A one-dimensional cluster ABCD with contact forces

The real line holds one particle A of mass 5, one particle B of mass 1, one particle C of mass 1 and one particle D of mass 5. H = Σpᵢ²/2mᵢ + Σgᵢⱼδ(xᵢ − xⱼ) over six pairs (ħ = 1), where g(AB) = −3, g(AC) = −4, g(AD) = 0, g(BC) = 1, g(BD) = −2 and g(CD) = −1. Is ABCD stable, and where is the bottom E of its spectrum?

Decimal bounds, including those on the margin of stability, are rounded outwards (lower ones down, upper ones up). Percentages come from the printed bounds.

A pair of reduced mass μ has the cusp exp(−κ|x|), with κ = −μg: κ(AB) = 3 × 5/6 = 5/2, κ(AC) = 4 × 5/6 = 10/3, κ(AD) = 0 × 5/2 = 0, κ(BC) = −1 × 1/2 = −1/2, κ(BD) = 2 × 5/6 = 5/3 and κ(CD) = 1 × 5/6 = 5/6. So AB is bound at −½ × 5/2 × 3 = −15/4, AC is bound at −½ × 10/3 × 4 = −20/3, BD is bound at −½ × 5/3 × 2 = −5/3 and CD is bound at −½ × 5/6 × 1 = −5/12.

Hall–Post: the internal kinetic energy is the sum of the pairs' relative ones with weights (mᵢ + mⱼ)/12, and each weight divides that pair's energy. Dropping the BC repulsion leaves E ≥ −(15/4)/(1/2) − (20/3)/(1/2) − (5/3)/(1/2) − (5/12)/(1/2) = −25.

Barta: E is at least the least Hψ/ψ of any positive ψ. The product ψ of the six cusps cancels every δ, and decays in each gap at the rate a = Σκ of the pairs spanning it. With vᵢ = −∂ᵢ ln ψ/mᵢ, the twelve orderings up to reflection have
ordering | a | v | Hψ/ψ = −Σ½mv² | probability, rounded to sum to 1
ABCD | 35/6, 9/2, 5/2 | −7/6, 4/3, 2, 1/2 | −83/12 | 0.0728
ABDC | 35/6, 9/2, 11/3 | −7/6, 4/3, 1/6, 11/3 | −133/12 | 0.0496
ACBD | 35/6, 17/6, 5/2 | −7/6, 3, 1/3, 1/2 | −103/12 | 0.1157
ACDB | 35/6, 17/6, 11/3 | −7/6, 3, −1/6, 11/3 | −529/36 | 0.0789
ADBC | 35/6, 25/3, 11/3 | −7/6, −1/2, 14/3, 11/3 | −779/36 | 0.0268
ADCB | 35/6, 25/3, 11/3 | −7/6, −1/2, 14/3, 11/3 | −779/36 | 0.0268
BACD | 11/3, 9/2, 5/2 | −11/3, −1/6, 2, 1/2 | −113/12 | 0.1158
BADC | 11/3, 9/2, 11/3 | −11/3, −1/6, 1/6, 11/3 | −163/12 | 0.0790
BCAD | 11/3, 25/3, 5/2 | −11/3, −14/3, 7/6, 1/2 | −779/36 | 0.0626
BDAC | 11/3, 17/6, 11/3 | −11/3, 1/6, −1/6, 11/3 | −163/12 | 0.1254
CABD | 11/3, 17/6, 5/2 | −11/3, 1/6, 1/3, 1/2 | −269/36 | 0.1840
CBAD | 11/3, 25/3, 5/2 | −11/3, −14/3, 7/6, 1/2 | −779/36 | 0.0626
The least value, in ADBC, ADCB, BCAD and CBAD, proves E ≥ −779/36 ≥ −21.6389. The probabilities go as 1/Πa, and averaging with their unrounded values gives E ≤ −31627/2568 ≤ −12.3158.

The v need not be a gradient. Squaring ∂ᵢ + mᵢvᵢ proves E ≥ −max Σ½mv² whenever the separation speeds of two neighbours, before and after their exchange, add up to at least −2g: 6 for AB, 8 for AC, 0 for AD, −2 for BC, 4 for BD and 2 for CD. The optimum rounds to this, with v reversed and negated in mirror images.
ordering | v | Σ½mv²
ABCD | −1.76, 1.38, 2, 1.09 | 13.66645
ABDC | −1.53, 0.92, 0.64, 3.55 | 13.6007
ACBD | −1.66, 2.64, 0.02, 1.14 | 13.623
ACDB | −1.43, 2.61, 0.27, 3.15 | 13.6618
ADBC | −0.84, −0.49, 3.79, 2.86 | 13.6361
ADCB | −0.84, −0.49, 3.85, 2.78 | 13.6397
BACD | −3.62, −0.76, 2.56, 0.97 | 13.62525
BADC | −3.67, −0.12, 0.11, 3.7 | 13.6457
BCAD | −2.78, −3.84, 0.84, 0.49 | 13.60125
BDAC | −3.54, 0.09, −0.14, 3.82 | 13.63125
CABD | −4.23, −0.53, 0.84, 1.21 | 13.66175
CBAD | −2.85, −3.79, 0.84, 0.49 | 13.60755
In BDAC, for instance, BD has 3.63 + 0.37 = 4 with DBAC, DA has −0.23 + 0.23 = 0 with BADC and AC has 3.96 + 4.04 = 8 with BDCA. Hence E ≥ −13.66645.

For an upper bound, let the rate in a gap depend freely on the two groups that it separates: a = 6.9 for A–BCD, 3.5 for B–ACD, 3.7 for C–ABD, 3.8 for D–ABC, 5.9 for AB–CD, 4.3 for AC–BD and 7.6 for AD–BC.
ordering | probability, rounded to sum to 1 | v | Σ½mv² | contacts Σga
ABCD | 0.0531 | −1.38, 1, 2.1, 0.76 | 8.910 | −20.7 + 5.9 − 3.8 = −18.6
ABDC | 0.0545 | −1.38, 1, 0.44, 3.7 | 12.59 | −20.7 − 11.8 − 3.7 = −36.2
ACBD | 0.0728 | −1.38, 2.6, 0.5, 0.76 | 9.710 | −27.6 + 4.3 − 7.6 = −30.9
ACDB | 0.0791 | −1.38, 2.6, 0.16, 3.5 | 14.33 | −27.6 − 4.3 − 7 = −38.9
ADBC | 0.0423 | −1.38, −0.14, 3.9, 3.7 | 19.26 | −15.2 + 3.7 = −11.5
ADCB | 0.0447 | −1.38, −0.14, 4.1, 3.5 | 19.34 | −7.6 + 3.5 = −4.1
BACD | 0.1046 | −3.5, −0.48, 2.1, 0.76 | 10.35 | −10.5 − 23.6 − 3.8 = −37.9
BADC | 0.1075 | −3.5, −0.48, 0.44, 3.7 | 14.03 | −10.5 − 3.7 = −14.2
BCAD | 0.0812 | −3.5, −4.1, 0.76, 0.76 | 17.42 | 3.5 − 30.4 = −26.9
BDAC | 0.1475 | −3.5, −0.16, 0.12, 3.7 | 13.07 | −7 − 14.8 = −21.8
CABD | 0.1358 | −3.7, −0.12, 0.5, 0.76 | 8.450 | −14.8 − 12.9 − 7.6 = −35.3
CBAD | 0.0769 | −3.7, −3.9, 0.76, 0.76 | 17.34 | 3.7 − 22.8 = −19.1
The unrounded entries give E ≤ −13.0178, and sums of 3, 8 and 24 such functions give −13.1138, −13.1670 and −13.2183 (1.2 s).

Against E ≤ −13.2183, relative gaps are 89% for Hall–Post, 64% for Barta and 3.1% for the unrounded v, whose bound is −13.6326 (30 ms). Dropping the BC repulsion lowers that to −15.232. Uncertified, the optimum's multipliers (and the trial state) give probability 0.161 (0.148) to BDAC, 0.094 (0.122) to CABD and 0.117 (0.109) to BADC, the trial state's three likeliest orderings, while ⟨δ⟩ is 2.80 (2.68) for AB, 3.35 (3.34) for AC, 1.96 (2.34) for AD, 1.43 (1.47) for BC, 2.44 (2.29) for BD and 2.04 (1.94) for CD.

The same bound on the fragments gives thresholds of at least −9.2372 for D + ABC, −25/3 for AC + BD, at least −7.7442 for B + ACD, at least −6.8122 for C + ABD, −25/6 for AB + CD, at least −1.7390 for A + BCD and 0 for AD + BC. So ABCD is stable, by at least 3.9811, or about 30% of |E|.